Anticommuting sets for the XY model on a graph of six sites and eight bonds

Each site has a spin ½ with Pauli matrices X, Y, Z, and a string is a product of these. Enclose the lowest eigenvalue E₀ of
  (a) H = −3X₁X₂ − 2X₁X₃ − 2X₂X₄ − 3X₃X₄ − 2X₃X₅ − 2X₃X₆ − 2X₄X₅ − 2X₄X₆ + 2Y₁Y₂ − Y₁Y₃ − Y₂Y₄ + 2Y₃Y₄ + 2Y₃Y₅ + 2Y₃Y₆ + 2Y₄Y₅ + 2Y₄Y₆
  (b) H = −X₁X₂ − 2X₁X₃ − 2X₂X₄ − 2X₃X₄ − X₃X₅ − X₃X₆ − X₄X₅ − X₄X₆ − Y₁Y₂ − Y₁Y₃ − Y₂Y₄ − Y₃Y₄ − Y₃Y₅ − Y₃Y₆ − Y₄Y₅ − Y₄Y₆

Bounds are rounded outwards (lower ones down, upper ones up). Percentages come from the rounded numbers as printed.

(a) Giving each term its own lowest eigenvalue, E₀ ≥ −32. These terms anticommute:
  X₁X₂ with Y₁Y₃, Y₂Y₄
  X₁X₃ with Y₁Y₂, Y₃Y₄, Y₃Y₅, Y₃Y₆
  X₂X₄ with Y₁Y₂, Y₃Y₄, Y₄Y₅, Y₄Y₆
  X₃X₄ with Y₁Y₃, Y₂Y₄, Y₃Y₅, Y₃Y₆, Y₄Y₅, Y₄Y₆
  X₃X₅ with Y₁Y₃, Y₃Y₄, Y₃Y₆, Y₄Y₅
  X₃X₆ with Y₁Y₃, Y₃Y₄, Y₃Y₅, Y₄Y₆
  X₄X₅ with Y₂Y₄, Y₃Y₄, Y₃Y₅, Y₄Y₆
  X₄X₆ with Y₂Y₄, Y₃Y₄, Y₃Y₆, Y₄Y₅
A sum Σ aP of mutually anticommuting strings squares to Σ a², so it is at least −√(Σ a²). Splitting the terms into such groups,
  −3X₁X₂ − Y₁Y₃ ≥ −√(9 + 1) = −√10
  2Y₁Y₂ − 2X₁X₃ ≥ −√(4 + 4) = −2√2
  −2X₂X₄ + 2Y₄Y₆ ≥ −√(4 + 4) = −2√2
  −3X₃X₄ + 2Y₄Y₅ ≥ −√(9 + 4) = −√13
  −Y₂Y₄ − 2X₄X₆ ≥ −√(1 + 4) = −√5
  2Y₃Y₄ − 2X₃X₆ ≥ −√(4 + 4) = −2√2
  −2X₃X₅ + 2Y₃Y₆ ≥ −√(4 + 4) = −2√2
  −2X₄X₅ + 2Y₃Y₅ ≥ −√(4 + 4) = −2√2
and E₀ ≥ −10√2 − √5 − √10 − √13 ≥ −23.1461.

Putting a = ⟨P⟩ gives Σ⟨P⟩² ≤ 1 on any such set. These inequalities can be added with weights, even where the sets overlap. The weighted sets
  4 × {X₁X₃, Y₁Y₂}
  3 × {X₁X₂, Y₁Y₃}
  1 × {X₂X₄, Y₁Y₂}
  3 × {X₁X₂, Y₂Y₄}
  2 × {X₂X₄, Y₃Y₄}
  3 × {X₃X₅, Y₃Y₄}
  1 × {X₃X₄, Y₃Y₅}
  4 × {X₄X₅, Y₃Y₅}
  4 × {X₃X₄, Y₄Y₅}
  1 × {X₃X₅, Y₄Y₅}
  1 × {X₃X₄, Y₃Y₆}
  4 × {X₄X₆, Y₃Y₆}
  1 × {X₂X₄, Y₄Y₆}
  4 × {X₃X₆, Y₄Y₆}
add up to 6⟨X₁X₂⟩² + 4⟨X₁X₃⟩² + 4⟨X₂X₄⟩² + 6⟨X₃X₄⟩² + 4⟨X₃X₅⟩² + 4⟨X₃X₆⟩² + 4⟨X₄X₅⟩² + 4⟨X₄X₆⟩² + 5⟨Y₁Y₂⟩² + 3⟨Y₁Y₃⟩² + 3⟨Y₂Y₄⟩² + 5⟨Y₃Y₄⟩² + 5⟨Y₃Y₅⟩² + 5⟨Y₃Y₆⟩² + 5⟨Y₄Y₅⟩² + 5⟨Y₄Y₆⟩² ≤ 36. By Cauchy–Schwarz, with each squared coupling divided by its coefficient in that sum,
  ⟨H⟩² ≤ 36·(9/6 + 4/4 + 4/4 + 9/6 + 4/4 + 4/4 + 4/4 + 4/4 + 4/5 + 1/3 + 1/3 + 4/5 + 4/5 + 4/5 + 4/5 + 4/5) = 2604/5,
so E₀ ≥ −22.8211.

For an upper bound, start from the uniform mixture with X₁X₂ = X₂X₄ = X₃X₄ = X₃X₅ = X₃X₆ = 1. With c = cos θ and s = sin θ, U = exp(iθG/2) has U†PU = cP + i·sPG if P anticommutes with G. Apply U in turn for
  G = Y₁Z₂X₄, c₁ = 15/17, s₁ = 8/17
  G = X₃Y₄Z₆, c₂ = 40/41, s₂ = 9/41
  G = X₃Y₄Z₅, c₃ = 40/41, s₃ = 9/41
  G = Z₃X₄Y₅, c₄ = 40/41, s₄ = 9/41
Only products of the fixed strings have nonzero means in the starting state, so ⟨X₁X₂⟩ = 1, ⟨X₁X₃⟩ = c₁c₄ = 600/697, ⟨X₂X₄⟩ = c₁c₂c₃ = 24000/28577, ⟨X₃X₄⟩ = c₂c₃c₄ = 64000/68921, ⟨X₃X₅⟩ = ⟨X₄X₆⟩ = c₃ = 40/41, ⟨X₃X₆⟩ = ⟨X₄X₅⟩ = c₂c₄ = 1600/1681, ⟨Y₁Y₂⟩ = −s₁ = −8/17, ⟨Y₁Y₃⟩ = ⟨Y₂Y₄⟩ = ⟨Y₃Y₄⟩ = ⟨Y₃Y₆⟩ = 0, ⟨Y₃Y₅⟩ = −c₂c₃s₄ = −14400/68921, ⟨Y₄Y₅⟩ = −s₃c₄ = −360/1681, ⟨Y₄Y₆⟩ = −s₂c₄ = −360/1681. This gives ⟨H⟩ = −3 − 2·(600/697) − 2·(24000/28577) − 3·(64000/68921) − 2·(40/41) − 2·(1600/1681) − 2·(1600/1681) − 2·(40/41) + 2·(−8/17) + 2·(−14400/68921) + 2·(−360/1681) + 2·(−360/1681) ≤ −19.1125.

Hence −22.8211 ≤ E₀ ≤ −19.1125, a gap of 19% of the trial energy's depth below the spectrum's mean (at 0). Numerically (uncertified) E₀ ≈ −19.8298, so the lower bound has 81% of the slack. In the numerical ground state the sets have Σ⟨P⟩² ≈ 0.95, 0.99, 0.95, 0.99, 0.60, 0.87, 0.85, 0.96, 0.85, 0.96, 0.85, 0.96, 0.68, 0.96. Equality in the bound would need, among other things, ⟨Y₃Y₄⟩ ≈ −0.63, ⟨Y₃Y₅⟩ ≈ −0.63 and ⟨Y₃Y₆⟩ ≈ −0.63, where that state has −0.002, −0.29 and −0.29.

(b) Term by term, E₀ ≥ −19. Grouping the terms,
  −X₁X₂ − Y₁Y₃ ≥ −√(1 + 1) = −√2
  −Y₁Y₂ − 2X₁X₃ ≥ −√(1 + 4) = −√5
  −2X₂X₄ − Y₃Y₄ ≥ −√(4 + 1) = −√5
  −2X₃X₄ − Y₂Y₄ ≥ −√(4 + 1) = −√5
  −X₃X₅ − Y₃Y₆ ≥ −√(1 + 1) = −√2
  −X₄X₅ − Y₄Y₆ ≥ −√(1 + 1) = −√2
  −Y₃Y₅ − X₃X₆ ≥ −√(1 + 1) = −√2
  −Y₄Y₅ − X₄X₆ ≥ −√(1 + 1) = −√2
and E₀ ≥ −5√2 − 3√5 ≥ −13.7793.

The weighted sets
  4 × {X₁X₃, Y₁Y₂}
  3 × {X₁X₂, Y₁Y₃}
  1 × {X₃X₄, Y₁Y₃}
  4 × {X₃X₄, Y₂Y₄}
  2 × {X₁X₃, Y₃Y₄}
  3 × {X₂X₄, Y₃Y₄}
  1 × {X₃X₄, Y₃Y₅}
  3 × {X₄X₅, Y₃Y₅}
  2 × {X₂X₄, Y₄Y₅}
  2 × {X₃X₅, Y₄Y₅}
  1 × {X₃X₅, Y₃Y₆}
  3 × {X₄X₆, Y₃Y₆}
  1 × {X₂X₄, Y₄Y₆}
  3 × {X₃X₆, Y₄Y₆}
add up to 3⟨X₁X₂⟩² + 6⟨X₁X₃⟩² + 6⟨X₂X₄⟩² + 6⟨X₃X₄⟩² + 3⟨X₃X₅⟩² + 3⟨X₃X₆⟩² + 3⟨X₄X₅⟩² + 3⟨X₄X₆⟩² + 4⟨Y₁Y₂⟩² + 4⟨Y₁Y₃⟩² + 4⟨Y₂Y₄⟩² + 5⟨Y₃Y₄⟩² + 4⟨Y₃Y₅⟩² + 4⟨Y₃Y₆⟩² + 4⟨Y₄Y₅⟩² + 4⟨Y₄Y₆⟩² ≤ 33. By Cauchy–Schwarz,
  ⟨H⟩² ≤ 33·(1/3 + 4/6 + 4/6 + 4/6 + 1/3 + 1/3 + 1/3 + 1/3 + 1/4 + 1/4 + 1/4 + 1/5 + 1/4 + 1/4 + 1/4 + 1/4) = 3707/20,
so E₀ ≥ −13.6144.

For an upper bound, take these blocks side by side (unnormalized, with Z = 1 on ↑):
  4|↑↑↑⟩ + 5|↑↑↓⟩ + 6|↑↓↑⟩ + 5|↑↓↓⟩ + 5|↓↑↑⟩ + 6|↓↑↓⟩ + 5|↓↓↑⟩ + 4|↓↓↓⟩ on sites 1, 3 and 5, with ⟨X₁⟩ = ⟨X₅⟩ = ⟨X₁X₃⟩ = ⟨X₃X₅⟩ = 50/51, ⟨Y₁⟩ = ⟨Y₃⟩ = ⟨Y₅⟩ = 0, ⟨X₃⟩ = 49/51, ⟨Y₁Y₃⟩ = ⟨Y₃Y₅⟩ = 10/51
  4|↑↑↑⟩ + 5|↑↑↓⟩ + 6|↑↓↑⟩ + 5|↑↓↓⟩ + 5|↓↑↑⟩ + 6|↓↑↓⟩ + 5|↓↓↑⟩ + 4|↓↓↓⟩ on sites 2, 4 and 6, with ⟨X₂⟩ = ⟨X₆⟩ = ⟨X₂X₄⟩ = ⟨X₄X₆⟩ = 50/51, ⟨Y₂⟩ = ⟨Y₄⟩ = ⟨Y₆⟩ = 0, ⟨X₄⟩ = 49/51, ⟨Y₂Y₄⟩ = ⟨Y₄Y₆⟩ = 10/51
A term's mean is the product of its parts' means in the blocks. This gives ⟨H⟩ = −(50/51)·(50/51) − 2·(50/51) − 2·(50/51) − 2·(49/51)·(49/51) − 50/51 − (49/51)·(50/51) − (49/51)·(50/51) − 50/51 − 10/51 − 10/51 − 10/51 − 10/51 ≤ −11.3579.

Hence −13.6144 ≤ E₀ ≤ −11.3579, a gap of 20% of the trial energy's depth below the spectrum's mean (at 0). Numerically E₀ ≈ −12.1268, so the lower bound has 66% of the slack. In the ground state the sets have Σ⟨P⟩² ≈ 0.89, 0.93, 0.76, 0.76, 0.79, 0.79, 0.78, 0.85, 0.83, 0.85, 0.85, 0.85, 0.83, 0.85. Equality in the bound would need, among other things, ⟨Y₁Y₃⟩ ≈ 0.61, ⟨Y₂Y₄⟩ ≈ 0.61 and ⟨Y₃Y₅⟩ ≈ 0.61, where that state has 0.34, 0.34 and 0.37.